Delsarte–Yudin and Cohn–Woo three-point bounds for 38 particles on the sphere S¹⁴ with the Riesz repulsion 1/r¹²

N = 38 classical particles lie on the unit sphere in ℝ¹⁵, and r is the chord between two. The energy E sums 1/r¹² over all 703 pairs, and E₀ is its minimum.

Bounds are rounded outwards (lower ones down, upper ones up). The percentages that pairs and triples leave or close come from the printed bounds, and shares of the slack are rounded so that they add up.

With t = x·y = 1 − r²/2, a pair has f(t) = 1/(2 − 2t)⁶. The zonal polynomials of S¹⁴ are P₁ = t, P₂ = (15t² − 1)/14, P₃ = (17t³ − 3t)/14, P₄ = (323t⁴ − 102t² + 3)/224, … By the addition theorem, each structure factor S_k = 1 + (1/19) Σ_pairs P_k(t) is a sum of squares. For h = Σ c_k P_k,
E = 722 c₀ − 19 h(1) + Σ_pairs (f − h) + 19 Σ_(k≥1) c_k S_k,
so E₀ ≥ 722 c₀ − 19 h(1) if h ≤ f and c₁, c₂, … ≥ 0.

Where should h touch f? The uniform moments are ⟨t^j⟩ = 0, 1/15, 0, 1/85, … If S₁ to S_m vanished, a particle's 37 partners would have Σ t^j = 38⟨t^j⟩ − 1 = −1, 23/15, −1, −47/85, … up to j = m. Rule m, the Gauss or Radau quadrature for these sums, puts w partners at each root t of a polynomial. As f's derivatives are nonnegative, its Hermite interpolant there is an h ≤ f. Each has c_k ≥ 0, and proves E₀ ≥ 19 Σ w f. The last column is the rule's own 1 + Σ w P_(m+1)(t), which no real configuration can make negative. All entries are calculated from the unrounded t and w.
m | polynomial | t (w) | f(t) | lower bound | S_(m+1)
1 | 37t + 1 | −1/37 (37) | 0.01331 | 9.36 | −1.6
2 | (t + 1)(135t − 2) | −1 (1.53), 0.015 (35.47) | 0.0002441, 0.01709 | 11.52 | −0.64
3 | 165t² + 105t − 4 | −0.672 (3.29), 0.036 (33.71) | 0.0007141, 0.01948 | 12.51 | 1.8
At m = 4, the rule has a root outside (−1, 1). Rule 3 has S₅ = 0.97, S₆ = 0.88, S₇ = 1.0, S₈ = 1.0, S₉ = 1.0, and nothing negative up to k = 16, so by duality those degrees add nothing.

For an explicit h of degree 3, round the nodes to −0.7, −0.7, 0, 0 (doubled where h is tangent). Calculated unrounded and shown to 5 decimals, f's divided differences are
order 0: 0.00065, 0.00065, 0.01563, 0.01563
order 1: 0.00228, 0.0214, 0.09375
order 2: 0.0273, 0.10336
order 3: 0.10866
h = 0.00065 + 0.00228(t + 0.7) + 0.0273(t + 0.7)² + 0.10866(t + 0.7)²t
= 0.01563 + 0.09375t + 0.17942t² + 0.10866t³
= 0.02759 + 0.11292 P₁ + 0.16746 P₂ + 0.08948 P₃.
Here f − h = (t + 0.7)²t² f⁽⁴⁾(ξ)/24 ≥ 0, h(1) = 0.39745 and E₀ ≥ 12.3.

Could real particles follow rule 3? Call its shells A, B. The polynomials ℓ_a = Σ ℓ_ak P_k that are 1 on shell a and 0 on the others are 0.0509 − 1.4115 P₁, 0.9491 + 1.4115 P₁. Sums of their products would be uniform averages, so a pair in shell c, at t, would carry 38 Σ ℓ_ak ℓ_bk P_k(t)/n_k − ℓ_a(1)δ_bc − ℓ_b(1)δ_ac triangles with the other sides a and b, where n_k = 1, 15 counts harmonics. The table uses the unrounded t and ℓ.
ab on c | Gram determinant | count
AA on A | −0.964 | −0.574
AB on A | 0.127 | 2.869
BB on A | 0.544 | 30.837
AA on B | 0.127 | 0.28
AB on B | 0.544 | 3.014
BB on B | 0.996 | 29.692
The count is negative for AA on A. About one particle, each of its B partners would see others at azimuthal cosines −0.675 (×3.014), 0.035 (×29.692), so (from the unrounded values) their structure factors on S¹³ would start 0, 0, 0.09, 1.73, 1, 0.86.

For three distinct particles x, y, z let u = x·y, v = x·z, p = y·z − uv and q = (1 − u²)(1 − v²). The zonal polynomials of the azimuths about x become Q₀ = 1, Q₁ = p, Q₂ = (14p² − q)/13, Q₃ = (16p³ − 3pq)/13, Q₄ = (96p⁴ − 32p²q + q²)/65, Q₅ = (24p⁵ − 12p³q + pq²)/13, … Averaged over triples, M_k[i, j] = 36⟨u^i v^j Q_k⟩ + ⟨u^(i+j) (1 − u²)^k⟩ is positive semidefinite, by the same addition theorem, and the Gram determinant requires q ≥ p². A semidefinite program adds this up to total degree D, and interval arithmetic verifies its bound.
D | moments | nearest shells t (w) with w > 0.06, uncertified | lower bound | seconds
6 | 22 | −1 (0.3), −0.62 (3), 0.001 (17.7), 0.07 (16) | 12.75 | 0.3
8 | 40 | −1 (0.1), −0.73 (1.7), −0.36 (3.5), 0.05 (30.9), 0.23 (0.8) | 13.492 | 0.7
10 | 66 | …, −0.78 (0.7), −0.58 (2.1), −0.18 (5.3), 0.06 (28.3), 0.24 (0.5) | 13.623 | 1.0
12 | 101 | −0.91 (0.2), −0.57 (3.1), −0.35 (0.8), −0.02 (17.2), 0.1 (15.6) | 13.701 | 3.9
14 | 146 | …, −0.7 (0.2), −0.54 (3.7), −0.11 (0.5), −0.0005 (20.6), 0.12 (11.9) | 13.710 | 14
16 | 203 | −1 (0.2), −0.55 (4), −1×10⁻⁵ (21.5), 0.12 (11.4) | 13.712 | 29

The best of 1000 numerical descents has, numerically, 2 kinds of site (20 + 18). Its pairs lie at t = −2/3 (×30), −0.636 (×27), −0.292 (×18), 0 (×460), 0.110 (×54), 0.139 (×54), 1/6 (×60), where f = 0.0007290, 0.0008152, 0.003356, 0.01563, 0.03147, 0.03823, 0.04666 (at the unrounded t). Its verified energy gives 13.712 ≤ E₀ ≤ 13.855. Pairs alone leave 9.7% of the upper bound. Triples close 17.8% of that at D = 6, 73.0% at D = 8, 82.8% at D = 10, 88.6% at D = 12, 89.2% at D = 14 and 89.4% at D = 16, leaving 1.0%.

At D = 8 the gain over pairs (uncertified) falls to 27% without M₀, 21% without M₁ and 84% without M₂. It stays above 95% without any one of q ≥ p², M₃ and M₄. At D = 16, S₁ to S₅ are 0, 0.0062, 0.22, 1.6, 0.96 in the relaxed optimum (where 0 means under 10⁻⁴) and 0, 0.00074, 0.21, 1.6, 1.0 in the trial. On the trial, the certificate's slack comes from penalized triangles (47%), M₂ (39%), M₁ (8%) and smaller terms (6%). No pair's slack can exceed the gap, so interval bounds on it show that a ground state has every r ≥ 0.84.